Energy bounds for the spin-3/2 XX chain with random bonds

An infinite chain has spins Sₙ of length 3/2 (ħ = 1). A bond of type A adds 0.75 (SˣₙSˣₙ₊₁ + SʸₙSʸₙ₊₁) to H, and one of type B adds SˣₙSˣₙ₊₁ + SʸₙSʸₙ₊₁. Each bond is independently A with probability 1/2. Bound the ground-state energy per site, e.

Bounds are rounded outwards (lower ones down, upper ones up). Gaps and percentages come from the printed numbers.

Share each term equally among the windows of three spins that hold it. H is the sum of the windows' operators, so e is at least the mean of their lowest levels.

bonds | frequency | operator | lowest level
AA | 1/4 | 0.375 (Sˣ₁Sˣ₂ + Sʸ₁Sʸ₂) + 0.375 (Sˣ₂Sˣ₃ + Sʸ₂Sʸ₃) | −1.9082
AB | 1/4 | 0.375 (Sˣ₁Sˣ₂ + Sʸ₁Sʸ₂) + 0.5 (Sˣ₂Sˣ₃ + Sʸ₂Sʸ₃) | −2.2281
BA | 1/4 | 0.5 (Sˣ₁Sˣ₂ + Sʸ₁Sʸ₂) + 0.375 (Sˣ₂Sˣ₃ + Sʸ₂Sʸ₃) | −2.2281
BB | 1/4 | 0.5 (Sˣ₁Sˣ₂ + Sʸ₁Sʸ₂) + 0.5 (Sˣ₂Sˣ₃ + Sʸ₂Sʸ₃) | −2.5443

So e ≥ −2.2272.

On four spins equal shares give −2.2042. Shares may depend on the word, if they still add up along the chain. These optimized and rounded ones do better:

bonds | frequency | operator | lowest level
AAA | 1/8 | 0.2 (Sˣ₁Sˣ₂ + Sʸ₁Sʸ₂) + 0.4 (Sˣ₂Sˣ₃ + Sʸ₂Sʸ₃) + 0.15 (Sˣ₃Sˣ₄ + Sʸ₃Sʸ₄) | −1.8765
AAB | 1/8 | 0.2 (Sˣ₁Sˣ₂ + Sʸ₁Sʸ₂) + 0.4 (Sˣ₂Sˣ₃ + Sʸ₂Sʸ₃) + 0.2 (Sˣ₃Sˣ₄ + Sʸ₃Sʸ₄) | −2.0008
ABA | 1/8 | 0.2 (Sˣ₁Sˣ₂ + Sʸ₁Sʸ₂) + 0.6 (Sˣ₂Sˣ₃ + Sʸ₂Sʸ₃) + 0.25 (Sˣ₃Sˣ₄ + Sʸ₃Sʸ₄) | −2.6295
ABB | 1/8 | 0.2 (Sˣ₁Sˣ₂ + Sʸ₁Sʸ₂) + 0.5 (Sˣ₂Sˣ₃ + Sʸ₂Sʸ₃) + 0.3 (Sˣ₃Sˣ₄ + Sʸ₃Sʸ₄) | −2.5017
BAA | 1/8 | 0.2 (Sˣ₁Sˣ₂ + Sʸ₁Sʸ₂) + 0.3 (Sˣ₂Sˣ₃ + Sʸ₂Sʸ₃) + 0.15 (Sˣ₃Sˣ₄ + Sʸ₃Sʸ₄) | −1.6264
BAB | 1/8 | 0.2 (Sˣ₁Sˣ₂ + Sʸ₁Sʸ₂) + 0.3 (Sˣ₂Sˣ₃ + Sʸ₂Sʸ₃) + 0.2 (Sˣ₃Sˣ₄ + Sʸ₃Sʸ₄) | −1.7528
BBA | 1/8 | 0.3 (Sˣ₁Sˣ₂ + Sʸ₁Sʸ₂) + 0.5 (Sˣ₂Sˣ₃ + Sʸ₂Sʸ₃) + 0.25 (Sˣ₃Sˣ₄ + Sʸ₃Sʸ₄) | −2.6266
BBB | 1/8 | 0.3 (Sˣ₁Sˣ₂ + Sʸ₁Sʸ₂) + 0.4 (Sˣ₂Sˣ₃ + Sʸ₂Sʸ₃) + 0.3 (Sˣ₃Sˣ₄ + Sʸ₃Sʸ₄) | −2.5069

So e ≥ −2.1902.

From above, cut the chain into blocks in symmetrized ground states, so that cut bonds average to zero. For example, open blocks have ground energies −2.102 for A, −2.803 for B, −5.665 for AAA, −6.314 for AAB, −6.267 for ABA, −6.909 for ABB, −6.967 for BAB and −7.553 for BBB. Cuts chosen from left to right, each after seeing the bonds of the longest allowed block and the next bond, give e ≤ −1.226 for blocks of up to 2 spins, −1.662 for 4 and −1.818 for 6.

In the optimized lower bounds below, each window may pass to the next any operator on their common spins, which can beat the shares printed above. A gap is the distance to −1.818, as a fraction of |e| ≈ 1.818.

spins | words | equal shares | gap | optimized | gap | time
3 | 4 | −2.2272 | 23% | −2.221 | 22% | 0.4 s
4 | 8 | −2.2042 | 21% | −2.183 | 20% | 6 s

Hence −2.183 ≤ e ≤ −1.818. The lower bound comes from the optimized windows of four spins in this table, by a separate certificate that is not printed. As an uncertified estimate, a matrix-product state on a typical sample of 1500 bonds has −2.114 per site, which suggests that roughly 81% of this gap is the upper bound's.